A separable force with a repulsive part

(a) An s wave u(r), with u(0) = 0, has the energy ∫u′² − g(∫Au)² + h(∫Bu)², where A = e^(−r/2) + e^(−r), B = e^(−3r), g = 12 and h = 100. Enclose its lowest energy E₀.
(b) As in (a), with g = 20.
(c) As in (a), with g = 36.

Bounds are rounded outwards (lower ones down, upper ones up), and the test's values are rounded towards 1. Gaps and percentages come from the rounded numbers as printed.

(a) Dropping both positive terms, E₀ ≥ −g∫A² = −12(1 + 2/3 + 2/3 + 1/2) = −34. To keep the kinetic energy, let [·, ·] be the form of the inverse of κ² − d²/dr², so that [e^(−ar), e^(−br)] = 1/((a + b)(a + κ)(b + κ)). By Cauchy–Schwarz, E₀ ≥ −κ² exactly when g([A, A] − [A, B]²/(1/h + [B, B])) ≤ 1.

Without the repulsion, κ = 11/2 passes, as g[A, A] = 12(1/36 + 2/117 + 2/117 + 2/169) = 449/507 ≤ 1. So E₀ ≥ −121/4.

At κ = 5, [A, A] = 4/121 + 2/99 + 2/99 + 1/72 = 761/8712, [A, B] = 1/154 + 1/192 = 173/14784 and [B, B] = 1/384. The test gives 12(761/8712 − (173/14784)²/(121/9600)) ≤ 0.918, so E₀ ≥ −25.

At κ = 9/2, [A, A] = 1/25 + 4/165 + 4/165 + 2/121 = 953/9075, [A, B] = 4/525 + 1/165 = 79/5775 and [B, B] = 2/675. The test gives 12(953/9075 − (79/5775)²/(7/540)) ≥ 1.086, so E₀ < −81/4.

So −25.0 ≤ E₀ ≤ −20.2, a gap of 21% of the binding energy. Numerically (uncertified) E₀ ≈ −22.48. On the same scale the lower bounds −34.0, −30.3 and −25.0 miss it by 51%, 35% and 11%, and the upper by 10%.

(b) Dropping both positive terms, E₀ ≥ −g∫A² = −20(1 + 2/3 + 2/3 + 1/2) = −170/3.

Without the repulsion, κ = 7 passes, as g[A, A] = 20(4/225 + 1/90 + 1/90 + 1/128) = 153/160 ≤ 1. So E₀ ≥ −49.

At κ = 13/2, [A, A] = 1/49 + 4/315 + 4/315 + 2/225 = 67/1225, [A, B] = 4/931 + 1/285 = 109/13965 and [B, B] = 2/1083. The test gives 20(67/1225 − (109/13965)²/(1283/108300)) ≤ 0.9911, so E₀ ≥ −169/4.

At κ = 6, [A, A] = 4/169 + 4/273 + 4/273 + 1/98 = 3139/49686, [A, B] = 4/819 + 1/252 = 29/3276 and [B, B] = 1/486. The test gives 20(3139/49686 − (29/3276)²/(293/24300)) ≥ 1.13, so E₀ < −36.

So −42.25 ≤ E₀ ≤ −36.00, a gap of 15% of the binding energy. Numerically (uncertified) E₀ ≈ −41.801. On the same scale the lower bounds −56.67, −49.00 and −42.25 miss it by 36%, 17% and 1.1%, and the upper by 14%.

(c) Dropping both positive terms, E₀ ≥ −g∫A² = −36(1 + 2/3 + 2/3 + 1/2) = −102.

Without the repulsion, κ = 10 passes, as g[A, A] = 36(4/441 + 4/693 + 4/693 + 1/242) = 5282/5929 ≤ 1. So E₀ ≥ −100.

At κ = 19/2, [A, A] = 1/100 + 2/315 + 2/315 + 2/441 = 1201/44100, [A, B] = 2/875 + 1/525 = 11/2625 and [B, B] = 2/1875. The test gives 36(1201/44100 − (11/2625)²/(83/7500)) ≤ 0.924, so E₀ ≥ −361/4.

At κ = 9, [A, A] = 4/361 + 2/285 + 2/285 + 1/200 = 6523/216600, [A, B] = 1/399 + 1/480 = 293/63840 and [B, B] = 1/864. The test gives 36(6523/216600 − (293/63840)²/(241/21600)) ≥ 1.016, so E₀ < −81.

So −90.3 ≤ E₀ ≤ −81.0, a gap of 11% of the binding energy. Numerically (uncertified) E₀ ≈ −82.48. On the same scale the lower bounds −102.0, −100.0 and −90.3 miss it by 24%, 21% and 9.5%, and the upper by 1.8%.